The anatomy of a DQG certificate for triplet NO⁻, (12e, 8o)

The bond length is set to 1.25 Å. H is the Coulomb Hamiltonian of 12 electrons in the 8 natural orbitals of a ³A₂ CASSCF/def2-SVP solution, with 2 inner orbitals (2 a₁) kept full. This finite model is defined by its integrals in double precision, and its lower bounds say nothing about the continuum.

Orbitals (C2v labels; main atomic weights):
1 (a₁): mainly s (σ); O 2s 78%, N 2s 19%
2 (a₁): σ on N; N 2s 67%, N 2p 13%
3 (b₁), 4 (b₂): π; O 2p 71%, N 2p 29%
5 (a₁): σ; O 2p 56%, N 2p 41%
6 (b₁), 7 (b₂): π*; N 2p 69%, O 2p 29%
8 (a₁): σ*; N 2p 42%, O 2p 31%

The determinant Φ with occupations |22222110⟩ and unpaired spins up lies at −129.0918 hartree. E is H's lowest triplet eigenvalue, in millihartree (mEh) from there, and −E will be called the correlation energy. Which spin and symmetry blocks of the D, Q and G conditions carry the lower bound, and which squares hold its slack?

Energy bounds are rounded outwards (lower ones down, upper ones up). The gaps and percentages that follow come from the printed numbers, except the channels' shares in Φ and Ψ, which are rounded to add up to 100%.

⟨H⟩ is linear in the one- and two-electron density matrices (the moments), so its minimum under conditions that every state obeys is a lower bound, here certified in interval arithmetic. The minimizing moments are called the optimum. With annihilators a, occupations n = a†a and their total N, ⟨B†B⟩ ≥ 0 for any linear combination B of monomials aa (D), a†a† (Q) or a†a (G). For aaa (T1) or a†aa (T2), the three-electron terms cancel in ⟨B†B + BB†⟩ ≥ 0. T2′ is ⟨B†B + CC†⟩ ≥ 0, where C is of type a†aa and B adds single annihilators to it. The moments are averaged over the triplet (Φ's and Ψ's below, too), and obey the sum rules ⟨S²⟩ = 2 and ⟨X(N − 12)⟩ = 0 for X = 1 or a†a. So the 12 electrons form 20 singlet and 46 triplet pairs, and the 4 holes 2 and 4. The singlet operators are P(p,q) = (a_p↑a_q↓ + a_q↑a_p↓)/√2, P(p,p) = a_p↑a_p↓ and C(p,q) = (a†_p↑a_q↑ + a†_p↓a_q↓)/√2, and the triplets are represented by R(p,q) = a_p↑a_q↑ and M(p,q) = a†_p↑a_q↓. Each condition thus splits into a singlet and a triplet channel, which are matrices with a row for each operator.

Full CI (96 ³A₂ functions) gives a state Ψ with the leading weights |22222110⟩ 0.960, |22112220⟩ 0.011, |22121211⟩ 0.0090, |22211121⟩ 0.0090, |22220112⟩ 0.0058, |21222111⟩ 0.0020 and occupations 1.999, 1.997, 1.978, 1.978, 1.969, 1.022, 1.022, 0.036. Ψ proves E ≤ −70.007 and is numerically exact, so a lower bound's gap to that is its own slack. DQG gives E ≥ −75.30 in 0.4 s, a gap of 5.293 mEh, or 7.6% of the correlation energy.

The multipliers found write H − L = Σ w B†B, with L the bound and w ≥ 0 in mEh, up to the sum rules and the spin average. So in Φ the squares add up to −L = 75.3 mEh. These are the largest, with the leading terms of each normalized B (all such details are uncertified).
block | terms of B that annihilate Φ | its other terms | w | ⟨B†B⟩ in Φ | product
G singlet A₁ | 0.72 C(5,8) − 0.36 C(3,6) + 0.36 C(4,7) + … | −0.14 C(6,3) + 0.14 C(7,4) + 0.11 C(8,5) + 0.10 C(6,6) + 0.10 C(7,7) + … | 1739 | 0.030 | 52.2
Q singlet A₁ | 0.58 P†(1,1) + 0.37 P†(1,8) + 0.35 P†(3,3) + … | 0.06 P†(8,8) | 859 | 0.0036 | 3.09
G triplet A₁ | 0.92 M(1,8) − 0.31 M(5,8) + 0.16 M(1,5) + … | 0.03 M(8,5) − 0.02 M(6,3) + 0.02 M(7,4) − 0.02 M(8,1) | 1404 | 0.0018 | 2.53
Q triplet A₂ | 0.96 R†(3,4) − 0.19 R†(3,7) − 0.19 R†(4,6) | −0.12 R†(6,7) | 545 | 0.0046 | 2.51
That is 80% of the sum.

In Ψ they add up to the gap, and the bound would be exact if every B annihilated Ψ. These are the largest there.
block | terms of B that annihilate Φ | its other terms | w | ⟨B†B⟩ in Ψ | product
G singlet A₁ | 0.72 C(5,8) − 0.36 C(3,6) + 0.36 C(4,7) + … | −0.14 C(6,3) + 0.14 C(7,4) + 0.11 C(8,5) + 0.10 C(6,6) + 0.10 C(7,7) + … | 1739 | 0.00056 | 0.974
D singlet A₁ | 0.97 P(8,8) + 0.16 P(6,6) + 0.16 P(7,7) + … | 0.09 P(5,5) + 0.03 P(2,2) + 0.03 P(3,3) + 0.03 P(4,4) + 0.01 P(1,1) + … | 136 | 0.0019 | 0.258
Q singlet B₁ | 0.74 P†(5,6) + 0.51 P†(3,8) − 0.32 P†(3,5) + … | 0.06 P†(6,8) | 315 | 0.00080 | 0.252
Q singlet B₂ | 0.74 P†(5,7) − 0.51 P†(4,8) + 0.32 P†(4,5) + … | 0.06 P†(7,8) | 315 | 0.00080 | 0.252
That is 33% of the sum.

Each channel's share of those two sums, over all its squares before rounding, and the bound without it:
channel | rows | in Φ | in Ψ | E ≥ without it | factor on the gap
D singlet | 36 | 2% | 5% | −76.09 | ×1.15
D triplet | 28 | < 1% | < 1% | −75.30 | ×1.00
Q singlet | 36 | 14% | 29% | −139.9 | ×13.2
Q triplet | 28 | 4% | 12% | −78.62 | ×1.63
G singlet | 64 | 73% | 43% | −273 | ×38.4
G triplet | 64 | 7% | 11% | −76.51 | ×1.23

Without the G singlet, the optimum violates G, for example on orbitals 6 [π*] and 8 [σ*]. For B = a†₆↑a₈↑, B†B = (1−n₆↑)n₈↑ = n₈↑ − n₆↑n₈↑ has the mean 0.006 in Ψ, but −0.056 in that optimum.

Without the Q singlet, the optimum violates Q, for example on orbitals 3 [π] and 6 [π*]. Take B₁ = a†₆↑a†₆↓ and B₂ = a†₃↑a†₃↓.
rounded mean of | Ψ | optimum
B₁†B₁ = (1−n₆↑)(1−n₆↓) = 1 − n₆↑ − n₆↓ + n₆↑n₆↓ | 0.000 | −0.004
B₂†B₂ = (1−n₃↑)(1−n₃↓) = 1 − n₃↑ − n₃↓ + n₃↑n₃↓ | 0.000 | −0.012
B₁†B₂ = a₆↓a₆↑a†₃↑a†₃↓ = a†₃↑a†₃↓a₆↓a₆↑ | 0.000 | −0.107
The last column's −0.012 for B₂ is already impossible, and the cross term makes it worse. For B = B₁ + B₂, ⟨B†B⟩ = −0.004 − 0.012 − 2×0.107 = −0.230, against 0.000 in Ψ.

Without the Q triplet, the optimum violates Q, for example on orbitals 5 [σ] and 8 [σ*]. For B = a†₅↑a†₈↑, B†B = (1−n₅↑)(1−n₈↑) = 1 − n₅↑ − n₈↑ + n₅↑n₈↑ has the rounded mean 0.000 in Ψ, but −0.003 in that optimum.

Without the G triplet, the optimum violates G, for example on orbitals 5 [σ] and 8 [σ*]. Take B₁ = a†₅↑a₅↓ and B₂ = a†₈↑a₈↓.
rounded mean of | Ψ | optimum
B₁†B₁ = (1−n₅↑)n₅↓ = n₅↓ − n₅↑n₅↓ | 0.0094 | 0.0082
B₂†B₂ = (1−n₈↑)n₈↓ = n₈↓ − n₈↑n₈↓ | 0.0105 | 0.0065
B₁†B₂ = a†₅↓a₅↑a†₈↑a₈↓ = a†₅↓a†₈↑a₈↓a₅↑ | −0.0089 | −0.0079
In the last column the cross term's size exceeds the Cauchy–Schwarz limit √(0.0082×0.0065) = 0.0073. For B = B₁ + B₂, ⟨B†B⟩ = 0.0082 + 0.0065 − 2×0.0079 = −0.0011, against 0.0021 in Ψ.

Without the D singlet, the optimum violates D, for example on orbitals 6 [π*] and 8 [σ*]. Take B₁ = a₆↓a₆↑ and B₂ = a₈↓a₈↑.
rounded mean of | Ψ | optimum
B₁†B₁ = n₆↑n₆↓ | 0.022 | 0.025
B₂†B₂ = n₈↑n₈↓ | 0.007 | 0.011
B₁†B₂ = a†₆↑a†₆↓a₈↓a₈↑ | 0.000 | −0.023
In the last column the cross term's size exceeds the Cauchy–Schwarz limit √(0.025×0.011) = 0.017. For B = B₁ + B₂, ⟨B†B⟩ = 0.025 + 0.011 − 2×0.023 = −0.010, against 0.029 in Ψ.

Dropping a single symmetry block of G gives these lower bounds, and factors on the gap.
symmetry | rows | singlet | triplet
A₁ | 24 | −249.4 (×33.9) | −76.51 (×1.23)
A₂ | 8 | −75.44 (×1.03) | −75.30 (×1.00)
B₁ | 16 | −78.03 (×1.52) | −75.31 (×1.00)
B₂ | 16 | −78.03 (×1.52) | −75.31 (×1.00)

Adding three-index channels to DQG, one at a time:
added | rows | E ≥ | gap closed | seconds
T1 doublet | 168 | −74.86 | 8.3% | 0.4
T1 quartet | 56 | −75.30 | 0% | 0.3
T2′ doublet | 520 | −70.515 | 90% | 2.3
T2′ quartet | 224 | −74.49 | 15% | 0.6
all four | 968 | −70.515 | 90% | 2.8